Consistent marginals for the spin-1 XXZ J₁–J₂ chain with biquadratic exchange

Each site n ∈ ℤ has a spin Sₙ of length 1 (ħ = 1), and

H = Σₙ [SˣₙSˣₙ₊₁ + SʸₙSʸₙ₊₁ + 0.25 (SᶻₙSᶻₙ₊₁ + SᶻₙSᶻₙ₊₂) + SˣₙSˣₙ₊₂ + SʸₙSʸₙ₊₂ − (Sₙ·Sₙ₊₁)²].

Bound the ground-state energy per site, e, by requiring a cluster's density matrix to look translation invariant.

Gaps and percentages come from the printed, rounded numbers, unless stated otherwise.

On S₁…S₅, sharing each term equally among its copies gives

K = (1/4) (Sˣ₁Sˣ₂ + Sʸ₁Sʸ₂ + Sˣ₂Sˣ₃ + Sʸ₂Sʸ₃ + Sˣ₃Sˣ₄ + Sʸ₃Sʸ₄ + Sˣ₄Sˣ₅ + Sʸ₄Sʸ₅) + (1/16) (Sᶻ₁Sᶻ₂ + Sᶻ₂Sᶻ₃ + Sᶻ₃Sᶻ₄ + Sᶻ₄Sᶻ₅) + (1/3) (Sˣ₁Sˣ₃ + Sʸ₁Sʸ₃ + Sˣ₂Sˣ₄ + Sʸ₂Sʸ₄ + Sˣ₃Sˣ₅ + Sʸ₃Sʸ₅) + (1/12) (Sᶻ₁Sᶻ₃ + Sᶻ₂Sᶻ₄ + Sᶻ₃Sᶻ₅) − (1/4) [(S₁·S₂)² + (S₂·S₃)² + (S₃·S₄)² + (S₄·S₅)²],

whose translates add up to H. The lowest sectors of K begin at −3.763 for total Sᶻ = 0 (51 states), −3.662 for ±1 (45) and −2.805 for ±2 (30). So e ≥ −3.763 (bounds are verified and rounded outwards). Averaged over translations, the true state has the same reduced density matrix (marginal) on S₁…S₄ and S₂…S₅, and minimizing ⟨K⟩ under that condition raises the bound to −3.573. To see what matters, each row below requires one more operator to have the same mean on all its copies in the cluster. Each was picked for its gain and simplicity, from up to 13 tried at that step.

operator | copies' means in the previous optimal density matrix | e ≥ | part of the full gain so far | lost if only this row is dropped (from unrounded values)
SˣₙSˣₙ₊₁ + SʸₙSʸₙ₊₁ | −1.10, −0.39, −0.39, −1.10 | −3.631 | 69% | 28%
(Sᶻₙ)² | 0.26, 0.45, 0.45, 0.45, 0.26 | −3.596 | 88% | 22%
SᶻₙSᶻₙ₊₁ | −0.300, −0.231, −0.231, −0.300 | −3.586 | 93% | 10%
{Sₙ·Sₙ₊₁, Sₙ₊₁·Sₙ₊₂} (anticommutator) | −0.37, −0.23, −0.37 | −3.583 | 95% | 5%
(Sₙ·Sₙ₊₂)² | 1.834, 1.906, 1.834 | −3.577 | 98% | 3%

The multipliers of these conditions add terms that cancel between translates. Rounded, they give the certificate

K′ = −0.1 (Sˣ₁Sˣ₂ + Sʸ₁Sʸ₂) + 0.6 (Sˣ₂Sˣ₃ + Sʸ₂Sʸ₃) + 0.6 (Sˣ₃Sˣ₄ + Sʸ₃Sʸ₄) − 0.1 (Sˣ₄Sˣ₅ + Sʸ₄Sʸ₅) − 0.2 Sᶻ₁Sᶻ₂ + 0.325 Sᶻ₂Sᶻ₃ + 0.325 Sᶻ₃Sᶻ₄ − 0.2 Sᶻ₄Sᶻ₅ + 0.3 (Sˣ₁Sˣ₃ + Sʸ₁Sʸ₃) + 0.4 (Sˣ₂Sˣ₄ + Sʸ₂Sʸ₄) + 0.3 (Sˣ₃Sˣ₅ + Sʸ₃Sʸ₅) + 0.1 Sᶻ₁Sᶻ₃ + 0.05 Sᶻ₂Sᶻ₄ + 0.1 Sᶻ₃Sᶻ₅ − 0.2 (S₁·S₂)² − 0.3 (S₂·S₃)² − 0.3 (S₃·S₄)² − 0.2 (S₄·S₅)² − 0.1 (Sᶻ₁)² + 0.2 (Sᶻ₃)² − 0.1 (Sᶻ₅)² − 0.1 {S₁·S₂, S₂·S₃} + 0.2 {S₂·S₃, S₃·S₄} − 0.1 {S₃·S₄, S₄·S₅} − 0.1 (S₁·S₃)² + 0.2 (S₂·S₄)² − 0.1 (S₃·S₅)².

The lowest sectors of K′ begin at −3.583 for total Sᶻ = 0, −3.5861 for ±1 and −3.560 for ±2. So e ≥ −3.587. The last row's −3.577 uses the multipliers before rounding, and the full −3.573 uses all the conditions, in separate certificates.

Matrix-product states of bond dimension χ give e ≤ −2.966 (χ = 2), −3.470 (χ = 4), −3.501 (χ = 8), −3.504 (χ = 16) and −3.505 (χ = 32). The best product state found has −2.615, so the correlation energy is about 0.890. The table's three lower bounds impose no condition, equal means for the terms of H, and equal marginals. The gap from the third to −3.505 is given relative to the correlation energy.

cluster | states | no condition | terms of H | marginals | gap | time
S₁S₂S₃ | 27 | −3.818 | −3.818 | −3.812 | 34% | 0.3 s
S₁…S₄ | 81 | −4.273 | −3.732 | −3.723 | 24% | 0.1 s
S₁…S₅ | 243 | −3.763 | −3.619 | −3.573 | 7.6% | 0.4 s

Hence −3.573 ≤ e ≤ −3.505. The lower bound comes from the marginals on S₁…S₅, by a separate certificate that is not printed. On S₁…S₅, operators outside H close 40% of the gap left at −3.619.

uncertified mean | optimum on 5 spins | trial state
SˣₙSˣₙ₊₁ + SʸₙSʸₙ₊₁ | −0.661 | −0.650
SᶻₙSᶻₙ₊₁ | −0.270 | −0.243
SˣₙSˣₙ₊₂ + SʸₙSʸₙ₊₂ | −0.077 | −0.107
SᶻₙSᶻₙ₊₂ | 0.011 | −0.004
(Sₙ·Sₙ₊₁)² | 2.770 | 2.686
(Sᶻₙ)² | 0.540 | 0.501
{Sₙ·Sₙ₊₁, Sₙ₊₁·Sₙ₊₂} | −0.092 | −0.252
(Sₙ·Sₙ₊₂)² | 1.779 | 1.663

The optimum has entropy 1.54 bits on S₁…S₅ but 2.08 on S₁…S₄, a drop that no translation-invariant state can have.

With coefficient g on O = (Sₙ·Sₙ₊₁)², equal marginals within S₁…S₅ and freshly optimized trial states with χ ≤ 16 give:

g | e ≥ | e ≤ | product state | gap | ⟨O⟩ at the optimum | in the trial state
−0.25 | −1.724 | −1.657 | −1.479 | 38% | 1.803 | 1.954
−0.5 | −2.251 | −2.210 | −1.845 | 11% | 2.384 | 2.418
−1 | −3.573 | −3.504 | −2.615 | 7.8% | 2.770 | 2.686
−1.5 | −4.975 | −4.865 | −3.431 | 7.7% | 2.829 | 2.746
−2 | −6.396 | −6.244 | −4.290 | 7.8% | 2.851 | 2.767